Effective mass along ∇x from the ground state's density, in a hexagonal lattice with space group P3̄m1

In the infinite continuum, H = −∇² + (∇²√ρ)/√ρ has ground state √ρ, where

ρ = 1 + 0.15 C₁ − 0.1 C₂
C₁ = cos x + cos y + cos(x − y)
C₂ = cos(x − z) + cos(y + z) + cos(x − y + z)

The coordinates are the phases of the reciprocal basis vectors, in which ∇² = ∂x² + ∂x∂y + ∂y² + 0.5∂z². For small k along ∇x the lowest band is φ|k|². Bound φ = m/m*, which is also a mean-field condensate's superfluid fraction at this density.

Bounds are rounded outwards (lower ones down, upper ones up). Percentages come from the printed numbers.

For periodic u, the state √ρ exp(iκ(x + u)) has energy κ²J, where J = ⟨ρ|∇(x + u)|²⟩ is a mean over the cell. The best u is exact to order κ², so φ = min J. Subdivision and a term-by-term estimate prove 0.47 ≤ ρ ≤ 1.75, so φ ≥ 0.47. By Cauchy–Schwarz, any conserved current also gives a lower bound. A uniform one gives φ ≥ 1/⟨1/ρ⟩ ≥ 0.95. At fixed x, ρ averages to 1 + 0.15 cos x, so the best u(x) gives the harmonic mean of that, φ ≤ 0.989.

Any u has a residual r = ∇·ρ∇(x + u), and correcting it would lower J by exactly ⟨r (−∇·ρ∇)⁻¹ r⟩. Replacing ρ there by its extremes puts the minimum between J − R/0.47 and J − R/1.75, where R = ⟨r (−∇²)⁻¹ r⟩. These 19 waves are needed, with −∇²f = tf:

wave | t | mean square
f₁ = sin x | 1 | 1/2
f₂ = sin y + sin(x − y) | 1 | 1
f₃ = sin(x − z) | 1.5 | 1/2
f₄ = sin(y + z) + sin(x − y + z) | 1.5 | 1
f₅ = sin z | 0.5 | 1/2
f₆ = sin(x + z) | 1.5 | 1/2
f₇ = sin(y − z) + sin(x − y − z) | 1.5 | 1
f₈ = sin(2x − y) + sin(x + y) | 3 | 1
f₉ = sin(x + 2z) | 3 | 1/2
f₁₀ = sin(y − 2z) + sin(x − y − 2z) | 3 | 1
f₁₁ = sin(2x − y + z) + sin(x + y + z) | 3.5 | 1
f₁₂ = sin(2x − y − z) + sin(x + y − z) | 3.5 | 1
f₁₃ = cos(x − 2y) sin z | 3.5 | 1/4
f₁₄ = sin 2x | 4 | 1/2
f₁₅ = sin 2y + sin(2x − 2y) | 4 | 1
f₁₆ = sin(2x − z) | 4.5 | 1/2
f₁₇ = sin(2y + z) + sin(2x − 2y + z) | 4.5 | 1
f₁₈ = sin(2x − 2z) | 6 | 1/2
f₁₉ = sin(2y + 2z) + sin(2x − 2y + 2z) | 6 | 1

∇x·∇C₁ = −f₁ − 0.5 f₂ and ∇x·∇C₂ = −f₃ − 0.5 f₄. So u = 0 has r = −0.15 f₁ − 0.075 f₂ + 0.1 f₃ + 0.05 f₄ and R = 0.15²×(1/2)/1 + 0.075²×1/1 + 0.1²×(1/2)/1.5 + 0.05²×1/1.5 ≈ 0.021875, giving 0.953 ≤ φ ≤ 0.988. Next vary u in f₁, f₂, f₃ and f₄.

−∇·(C₁∇f₁) = (1/4) f₂ + (3/4) f₈ + f₁₄
−∇·(C₂∇f₁) = (1/4) f₇ + (3/4) f₁₁ + f₁₆
−∇·(C₁∇f₂) = (1/2) f₁ − (1/4) f₂ + (3/4) f₈ + f₁₅
−∇·(C₂∇f₂) = (1/2) f₆ − (1/4) f₇ + (3/4) f₁₂ − (3/2) f₁₃ + f₁₇
−∇·(C₁∇f₃) = −(1/4) f₅ + (1/2) f₇ + f₁₂ + (5/4) f₁₆
−∇·(C₂∇f₃) = (3/4) f₈ + (3/4) f₁₀ + (3/2) f₁₈
−∇·(C₁∇f₄) = (1/2) f₅ + f₆ − (1/2) f₇ + f₁₁ + 2 f₁₃ + (5/4) f₁₇
−∇·(C₂∇f₄) = (3/4) f₈ + (3/2) f₉ − (3/4) f₁₀ + (3/2) f₁₉

With coefficients c₁, c₂, c₃ and c₄, J = 1 + 0.15 c₁ + 0.15 c₂ − 0.1 c₃ − 0.1 c₄ + 0.5 c₁² + 0.075 c₁c₂ + 0.9625 c₂² + 0.75 c₃² + 1.5 c₄². Near its minimum, u = −0.14 f₁ − 0.07 f₂ + 0.07 f₃ + 0.03 f₄ has J ≈ 0.97878 and
r = −0.00475 f₁ − 0.002375 f₂ − 0.005 f₃ + 0.005 f₄ + 0.000375 f₅ − 0.008 f₆ − 0.00475 f₇ + 0.031125 f₈ + 0.0045 f₉ + 0.003 f₁₀ − 0.015 f₁₁ − 0.01575 f₁₂ + 0.0015 f₁₃ + 0.021 f₁₄ + 0.0105 f₁₅ − 0.027125 f₁₆ − 0.012625 f₁₇ + 0.0105 f₁₈ + 0.0045 f₁₉.
Then R ≈ 0.000755 (its largest parts being 43% from f₈, 11% from f₁₆ and 9.4% from f₁₂), so 0.9771 ≤ φ ≤ 0.9784. The best u has the symmetry of ∇x·∇ρ, and all such waves up to a cutoff give:

symmetrized waves in u | J ≤ | φ ≥ | φ ≤ | width/(1 − φ) | time
7 with t ≤ 1.5 | 0.9787 | 0.9772 | 0.9784 | 5.5% | 0.9 ms
16 with t ≤ 3.5 | 0.97821 | 0.97781 | 0.97811 | 1.4% | 5 ms
37 with t ≤ 7 | 0.978018 | 0.977985 | 0.978010 | 0.11% | 1 ms
85 with t ≤ 12 | 0.9780030 | 0.9780012 | 0.9780026 | 0.0064% | 7 ms
196 with t ≤ 21 | 0.97800211 | 0.97800208 | 0.97800210 | 9.1×10⁻⁵% | 9 ms

So 1.02249269 ≤ m*/m ≤ 1.02249272. Second order in ρ − 1 gives 1 − 0.021875, which is provably too high, by about 0.56% of 1 − φ. Along ∇z, φ lies in [0.9948, 0.9949], so that direction is lighter.

Changing the modulation gives:

ρ | second order | certified φ
1 + 0.075 C₁ − 0.05 C₂ | 0.9945 | [0.9945, 0.9946]
1 − 0.075 C₁ + 0.05 C₂ | 0.9945 | [0.9943, 0.9944]
1 − 0.1 C₂ | 0.9950 | [0.9949, 0.9950]
1 + 0.15 C₁ | 0.9831 | [0.9834, 0.9835]